Lower bounds from smaller clusters, for charges (−1, −2, −1, +3, +1) of masses (10, 5, 2, 1, 1)

Five point charges move in continuous three-dimensional space, with H = Σ pᵢ²/2mᵢ + Σᵢ<ⱼ qᵢqⱼ/rᵢⱼ and ħ = 1. Particles 1 to 5 have charges −1, −2, −1, +3, +1 and masses 10, 5, 2, 1, 1. E is the bottom of the spectrum, at zero total momentum. Labels such as 14 name groups of particles. Bound E by splitting H.

Bounds are rounded outwards (lower ones down, upper ones up). Gaps, and percentages of them, come from the printed numbers.

If H is split into pieces, E is at least the sum of their ground energies. An attraction −g/r with kinetic energy νk²/2, where the momentum k is conjugate to the separation, has the ground energy −g²/(2ν). An isolated pair has ν = 1/mᵢ + 1/mⱼ:
attracting pairs | g | ν | energy alone
14 | 3 | 1.1 | −45/11
15 | 1 | 1.1 | −5/11
24 | 6 | 1.2 | −15
25 | 2 | 1.2 | −5/3
34 | 3 | 1.5 | −3
35 | 1 | 1.5 | −1/3

Drop the repulsions (12, 13, 23, 45) and divide each particle's kinetic energy equally among its attractions. Rounded down, the pairs get ν₁₄ = ν₁₅ = 0.3833; ν₂₄ = ν₂₅ = 13/30; ν₃₄ = ν₃₅ = 7/12, so E ≥ −½[9/0.3833 + 1/0.3833 + 36/(13/30) + 4/(13/30) + 9/(7/12) + 1/(7/12)] ≥ −67.770. Better, particle 1 gives all to 14; 2 gives all to 24; 3 gives all to 34; 4 gives 0.33 to 14 and 0.67 to 24; 5 gives 0.25 to 15, 0.5 to 25 and 0.25 to 35. Then ν₁₄ = 0.43; ν₁₅ = ν₃₅ = 0.25; ν₂₄ = 0.87; ν₂₅ = ν₃₄ = 0.5, and E ≥ −½[9/0.43 + 2 × 1/0.25 + 36/0.87 + 4/0.5 + 9/0.5] ≥ −48.155.

At zero total momentum p₁ can be eliminated, and any combination Σcₙpₙ with cⱼ − cᵢ = 1 (and c₁ = 0) is conjugate to the separation of i and j. A semidefinite program picks
k₁₄ = 0.519p₂ + 0.426p₃ + p₄ + 0.324p₅, ν₁₄ = 0.591
k₁₅ = 0.132p₂ + 0.157p₃ + 0.108p₄ + p₅, ν₁₅ = 0.341
k₂₄ = −0.346p₂ + 0.016p₃ + 0.654p₄ − 0.099p₅, ν₂₄ = 1.014
k₂₅ = −0.126p₂ + 0.02p₃ − 0.065p₄ + 0.874p₅, ν₂₅ = 0.68
k₃₄ = 0.052p₂ − 0.717p₃ + 0.283p₄ − 0.073p₅, ν₃₄ = 0.842
k₃₅ = −0.004p₂ − 0.358p₃ − 0.026p₄ + 0.642p₅, ν₃₅ = 0.391
To three decimals, Σνk² is 0.3p₂² + 0.599p₃² + 1.099p₄² + 1.098p₅² + 0.199p₂·p₃ + 0.2p₂·p₄ + 0.2p₂·p₅ + 0.2p₃·p₄ + 0.199p₃·p₅ + 0.2p₄·p₅, and twice the kinetic energy is 0.3p₂² + 0.6p₃² + 1.1p₄² + 1.1p₅² + 0.2p₂·p₃ + 0.2p₂·p₄ + 0.2p₂·p₅ + 0.2p₃·p₄ + 0.2p₃·p₅ + 0.2p₄·p₅. Unrounded, the latter minus the former is positive semidefinite. So E ≥ −½[9/0.591 + 1/0.341 + 36/1.014 + 4/0.68 + 9/0.842 + 1/0.391] ≥ −36.397.

A triple can also keep part of a repulsion. Each takes a positive part of the kinetic form, which fixes its three ν (rounded here, with their shares of the isolated values; the rest of each is spent in triples that lack that pair). Its energy is at least inf (hφ)/φ for its Hamiltonian h and any φ > 0 (Barta). Here log φ is a polynomial of 255 terms in compactified distances, and Bernstein expansions verify the infimum. With optimized shares:
145: potential −0.36/r₁₄ − 0.66/r₁₅ + 0.6/r₄₅, with ν₁₄ = 0.1070 (9.7%), ν₁₅ = 0.3466 (32%), ν₄₅ = 0.1276 (6.4%). Its pair 15 alone would have −0.6284, and the triple is above −0.6342.
245: potential −1.44/r₂₄ − 2/r₂₅ + 1.98/r₄₅, with ν₂₄ = 0.2795 (23%), ν₂₅ = 0.5387 (45%), ν₄₅ = 0.2999 (15%). Its pair 25 alone would have −3.713, and the triple is above −3.7493.
345: potential −0.3/r₃₄ − 0.54/r₃₅ + 0.42/r₄₅, with ν₃₄ = 0.1905 (13%), ν₃₅ = 0.4679 (31%), ν₄₅ = 0.0701 (3.5%). Its pair 35 alone would have −0.3116, and the triple is above −0.3150.
124: potential −2.16/r₁₄ − 3.18/r₂₄ + 2/r₁₂, with ν₁₄ = 0.6246 (57%), ν₂₄ = 0.6378 (53%), ν₁₂ = 0.0586 (20%). Its pair 24 alone would have −7.928, and the triple is above −8.3144.
134: potential −0.48/r₁₄ − 0.66/r₃₄ + 0.69/r₁₃, with ν₁₄ = 0.1497 (14%), ν₃₄ = 0.2831 (19%), ν₁₃ = 0.0370 (6.2%). Its pair 34 alone would have −0.7693, and the triple is above −0.7764.
234: potential −1.38/r₂₄ − 2.04/r₃₄ + 2/r₂₃, with ν₂₄ = 0.2700 (23%), ν₃₄ = 0.5905 (39%), ν₂₃ = 0.1663 (24%). Its pair 24 alone would have −3.527, and the triple is above −3.5967.
135: potential −0.34/r₁₅ − 0.46/r₃₅ + 0.31/r₁₃, with ν₁₅ = 0.3184 (29%), ν₃₅ = 0.4644 (31%), ν₁₃ = 0.0196 (3.3%). Its pair 35 alone would have −0.2278, and the triple is above −0.2878.
No attraction goes to 125 or 235. So E ≥ −0.6342 − 3.7493 − 0.3150 − 8.3144 − 0.7764 − 3.5967 − 0.2878 ≥ −17.674.

From above, 300 correlated Gaussians give E ≤ −16.783, in ball arithmetic. Relative to that energy:
pieces | E ≥ | gap | seconds
pairs, equal shares | −67.770 | 304% | –
pairs, tuned shares | −48.155 | 187% | –
pairs, mixed momenta | −36.397 | 117% | 0.05
triples | −17.674 | 5.3% | 150
Thus −17.674 ≤ E ≤ −16.783, from the row for triples. Triples close 95% of the gap that pairs leave.

The rest is uncertified. The triples' own trial energies add up to −17.571, so up to about 12% of their gap comes from bounding them, and the rest from the splitting. With the repulsions dropped, the best triples would give about −35.2. In the Gaussian state the repulsion is 4.44 (12), 0.00891 (13), 0.0178 (23) and 0.0267 (45), or 23% of the pairs' gap of 19.614. Each triple's mean in that state exceeds its bound. The last column is the loss, relative to |E|, of the best splitting without that triple and its copies.
triple | mean | excess, over all copies | loss without it
145 | −0.5067 | 0.1275 | 1.6%
245 | −3.5841 | 0.1652 | 12%
345 | −0.2531 | 0.0619 | 1.0%
124 | −8.1387 | 0.1757 | 41%
134 | −0.6651 | 0.1113 | 2.7%
234 | −3.4333 | 0.1634 | 21%
135 | −0.2024 | 0.0854 | 0.82%

The relaxations' optimal ⟨1/r⟩, beside the Gaussian state's:
pairs | coupling | pairs' optimum | triples' optimum | Gaussians
12 | +2 | dropped | 2.0 | 2.22
13 | +1 | dropped | 0.61 | 0.00891
14 | −3 | 5.08 | 2.5 | 2.47
15 | −1 | 2.93 | 1.0 | 0.00891
23 | +2 | dropped | 0.94 | 0.00891
24 | −6 | 5.92 | 4.8 | 4.99
25 | −2 | 2.94 | 0.75 | 0.00891
34 | −3 | 3.56 | 1.2 | 0.00891
35 | −1 | 2.56 | 0.87 | 0.667
45 | +3 | dropped | 0.50 | 0.00891